The spinless Salpeter equation for two quarks of mass 0.25 GeV in a Martin-type power law

In the continuum in three dimensions (ħ = c = 1, r in GeV⁻¹), H = 2√(p² + 0.0625) + V(r), with V = 7r^(1/10) − 8. Bound the lowest level E for ℓ = 0, 1 and 3. Gaps are relative to the kinetic energy, without the rest mass.

Bounds are rounded outwards (lower ones down, upper ones up). Gaps and other percentages come from the printed numbers.

Two local substitutes for the root give lower bounds. One is Herbst's inequality, which in the sector ℓ is |p| ≥ C/r with C = 2Γ(ℓ/2 + 1)²/Γ(ℓ/2 + ½)². It's applied after √(p² + 0.0625) ≥ s|p| + 0.25√(1 − s²) for any s in [0, 1]. The other uses that the square root is operator monotone: for any φ(r), 0.0625 + p² ≥ M = 0.0625 + φ′ + (2ℓ + 2)φ/r − φ², so H ≥ V + 2√M if M ≥ 0. From above, the root lies below each tangent (0.0625 + p² + μ²)/(2μ), which gives a Schrödinger operator, and Ritz's method can take it exactly in momentum space. All bounds are proved in interval arithmetic. Brackets show the gap to the best bound on the other side.

For ℓ = 0, where the kinetic energy is about 0.542 (uncertified):
- With C = 2/π and s = 0.87, V + 1.74C/r ≥ 0.028, with its minimum at r ≈ 1.5, and the mass adds about 0.2465, so E ≥ 0.274 (79%).
- φ = 5/(10 + r) gives M = 0.0625 + 10/(r(10 + r)) − 30/(10 + r)² and E ≥ 0.540 (30%), tightest at r ≈ 2.2.
- φ = 9.8/(10 + r) − 1.747/(2 + r) gives M = 0.0625 − 3.494/(r(2 + r)) + 19.6/(r(10 + r)) − 1.305009/(2 + r)² + 34.2412/((10 + r)(2 + r)) − 105.84/(10 + r)² and E ≥ 0.662 (7.7%), tightest at r ≈ 0.54 and 3.0.
- The best φ solves a Klein–Gordon problem: a validated node count shows 0.0625 + p² ≥ max(0.67 − V, 0)²/4, so E ≥ 0.670 (6.3%).
- The nonrelativistic tangent μ = 0.25 adds 0.5 to the level of p²/0.25 + V, at most 0.4227, so E ≤ 0.923 (47%).
- The tangent μ = 0.51 adds about 0.63255 to the level of p²/0.51 + V, at most 0.14148, so E ≤ 0.775 (19%).
- The radial function e^(−0.52r) has ⟨V⟩ ≈ −0.3384 and ⟨p²⟩ = 0.2704, so Jensen's inequality would put its kinetic term below 1.1540. Its momentum density, ∝ p²/(p² + 0.2704)⁴, gives about 1.0436, so E ≤ 0.706 (6.6%).
- Polynomials of 4, 6 and 8 terms times e^(−0.8r) give E ≤ 0.70403, 0.70395 and 0.70394 (1.6 s).
So 0.670 ≤ E ≤ 0.70394, a gap of 6.3%. The last Ritz step gained under 0.1% of that.

For ℓ = 1, where the kinetic energy is about 0.570 (uncertified):
- With C = π/2 and s = 0.88, V + 1.76C/r ≥ 0.7241, with its minimum at r ≈ 3.5, and the mass adds about 0.2375, so E ≥ 0.961 (42%).
- φ = 11/(20 + r) gives M = 0.0625 + 44/(r(20 + r)) − 132/(20 + r)² and E ≥ 1.119 (14%), tightest at r ≈ 4.4.
- φ = 6.4/(20 + r) + 0.0629r e^(−0.1r) gives M = 0.0625 + 0.3145e^(−0.1r) − 0.00629r e^(−0.1r) − 0.00395641r²e^(−0.2r) + 25.6/(r(20 + r)) − 0.80512r e^(−0.1r)/(20 + r) − 47.36/(20 + r)² and E ≥ 1.176 (3.8%), tightest at r ≈ 3.5.
- The best φ gives E ≥ 1.185 (2.2%).
- The nonrelativistic tangent μ = 0.25 adds 0.5 to the level of p²/0.25 + V, at most 0.9097, so E ≤ 1.410 (39%).
- The tangent μ = 0.53 adds about 0.6479 to the level of p²/0.53 + V, at most 0.5966, so E ≤ 1.245 (11%).
- The radial function r e^(−0.51r) has ⟨V⟩ ≈ 0.1306 and ⟨p²⟩ = 0.2601, so Jensen's inequality would put its kinetic term below 1.1360. Its momentum density, ∝ p⁴/(p² + 0.2601)⁶, gives about 1.0680, so E ≤ 1.199 (2.5%).
- Polynomials of 4, 6 and 8 terms times r e^(−0.5r) give E ≤ 1.19769, 1.19760 and 1.19760 (1.5 s).
So 1.185 ≤ E ≤ 1.19760, a gap of 2.2%. The last Ritz step gained under 0.1% of that.

For ℓ = 3, where the kinetic energy is about 0.605 (uncertified):
- With C = 9π/8 and s = 0.89, V + 1.78C/r ≥ 1.4012, with its minimum at r ≈ 7.4, and the mass adds about 0.2280, so E ≥ 1.629 (21%).
- φ = 13/(20 + r) gives M = 0.0625 + 104/(r(20 + r)) − 182/(20 + r)² and E ≥ 1.703 (8.6%), tightest at r ≈ 7.9.
- φ = 48/(20 + r) − 22.44/(10 + r) gives M = 0.0625 − 179.52/(r(10 + r)) + 384/(r(20 + r)) − 481.1136/(10 + r)² + 2154.24/((10 + r)(20 + r)) − 2352/(20 + r)² and E ≥ 1.7481 (1.1%), tightest at r ≈ 2.9 and 8.8.
- The best φ gives E ≥ 1.7510 (0.63%).
- The nonrelativistic tangent μ = 0.25 adds 0.5 to the level of p²/0.25 + V, at most 1.46892, so E ≤ 1.9690 (36%).
- The tangent μ = 0.55 adds about 0.66364 to the level of p²/0.55 + V, at most 1.12000, so E ≤ 1.7837 (5.4%).
- The radial function r³ e^(−0.52r) has ⟨V⟩ ≈ 0.64203 and ⟨p²⟩ = 0.2704, so Jensen's inequality would put its kinetic term below 1.15395. Its momentum density, ∝ p⁸/(p² + 0.2704)¹⁰, gives about 1.11354, so E ≤ 1.7556 (0.76%).
- Polynomials of 4, 6 and 8 terms times r³ e^(−0.5r) give E ≤ 1.754837, 1.754805 and 1.754805 (1.6 s).
So 1.7510 ≤ E ≤ 1.754805, a gap of 0.63%. The last Ritz step gained under 0.1% of that.

The step from ℓ = 0 to ℓ = 1 is therefore between 0.481 and 0.528 GeV.